Randomly cut springs in a harmonic fishbone chain: the zero-point energy

Atoms of mass 1 on the infinite fishbone chain (a backbone of A sites, each with two B sites hanging from it) have one displacement x each. An A site (1/3 of all) has 2 backbone bonds and 2 side bonds, and a B site has 1 side bond. A bond costs ½K(x_i − x_j)², with K = 1 (backbone) and 3 (side), and each site has a tether ½x². Independently, with probability 3/4, each side bond is removed.
Bound the quantum ground-state energy per atom, e, with ħ = 1.

Bounds and ranges, including those in percent, are rounded outwards (lower ends down, upper ends up). Gaps and other percentages come from the printed bounds.

Let ξ = 1 or 0 be the factor on a side bond's stiffness, so that ξ_k = ⟨ξᵏ⟩ = 1/4 for every k ≥ 1. With D the force-constant matrix in mass-weighted coordinates, e = ½ tr √D per atom. This is 1.102245 to 1.102246 if every ξ = 1, and 0.612934 to 0.612935 if every ξ = 0. It is jointly concave in the ξ's and, as a trace norm, jointly convex in their square roots. By Jensen's inequality, the uniform crystal with ξ = 1/4 gives e ≤ 0.779, and that with ξ = 1/16 = ⟨√ξ⟩² gives e ≥ 0.660. Raising one ξ lowers D^(−1/2), and with it the slope of e in any other, so e is also concave in the probability. Two pure domains thus give e ≥ 1/4 × 1.102245 + 3/4 × 0.612934 ≥ 0.735.

At most μ₀ = 1 mode per atom can have ω > 0. The moments μ_k = tr Dᵏ per atom are sums over closed walks on the springs. Staying on one has the weight K(1/m_i + 1/m_j), and stepping to another at the same atom ±K/m (a tether is a spring with one end fixed). Using one side bond j times brings a factor ξ_j:
μ₁ = 5/3 + 4ξ₁ = 8/3
μ₂ = 13/3 + 16ξ₁ + 24ξ₂ + 6ξ₁² = 353/24
μ₃ = 47/3 + 72ξ₁ + 144ξ₂ + 54ξ₁² + 144ξ₃ + 108ξ₁ξ₂ = 2779/24
μ₄ = 197/3 + 368ξ₁ + 768ξ₂ + 420ξ₁² + 1152ξ₃ + 1152ξ₁ξ₂ + 864ξ₄ + 864ξ₁ξ₃ + 486ξ₂² = 24871/24

Now 2e sums ω over the modes, and μ_k sums ω²ᵏ. By Hölder's inequality, e ≤ ½√(μ₀μ₁) ≤ 0.8165 and e ≥ ½√(μ₁³/μ₂) ≥ 0.5677. Polynomials that are nonnegative for ω ≥ 0 and have no odd power beyond ω, summed over the modes, do better:
(ω − 1)²(ω − 3)²(ω² + 8ω + 19) = ω⁶ − 23ω⁴ + 235ω² − 384ω + 171 ≥ 0, so 768e ≤ 171μ₀ + 235μ₁ − 23μ₂ + μ₃, or e ≤ 0.7490.
ω(ω − 1.5)²(ω − 3)²(44ω³ + 396ω² + 1251ω + 1458) = 44ω⁸ − 1026ω⁶ + 8322.75ω⁴ − 33716.25ω² + 29524.5ω ≥ 0, so 59049e ≥ 33716.25μ₁ − 8322.75μ₂ + 1026μ₃ − 44μ₄, or e ≥ 0.6892.

Such polynomials with n double roots need the moments up to μ_2n, and the best roots are Gauss nodes. The moments are exact, from an expansion in the fluctuations of ξ with the listed number of terms.
n | μ_2n/μ_(2n−1) | terms | e ≥ | e ≤ | gap/upper bound | seconds from n − 1 to n
2 | 8.95 | 46 | 0.690 | 0.746 | 7.5% | 0.003
3 | 9.90 | 142 | 0.7222 | 0.7392 | 2.3% | 0.003
4 | 10.5 | 396 | 0.73534 | 0.73779 | 0.33% | 0.004
5 | 10.9 | 1004 | 0.73690 | 0.73766 | 0.10% | 0.006
6 | 11.3 | 2454 | 0.737434 | 0.737619 | 0.025% | 0.01
8 | 11.6 | 13505 | 0.737600 | 0.737612 | 0.0016% | 0.05
9 | 11.7 | 30763 | 0.737607 | 0.737611 | 0.00054% | 0.2
In all, 0.737607 ≤ e ≤ 0.737611.

The random mixture lies 0.318% to 0.320% above two pure domains. At other probabilities, with n = 14:
probability | μ₁ | μ₂ | e ≥ | e ≤ | excess over domains
0.1 | 79/15 | 6779/150 | 1.054396 | 1.054397 | 0.102% to 0.103%
0.25 | 14/3 | 905/24 | 0.982191 | 0.982192 | 0.231% to 0.233%
0.5 | 11/3 | 155/6 | 0.860668 | 0.860669 | 0.358% to 0.360%
0.9 | 31/15 | 1259/150 | 0.663005 | 0.663006 | 0.172% to 0.173%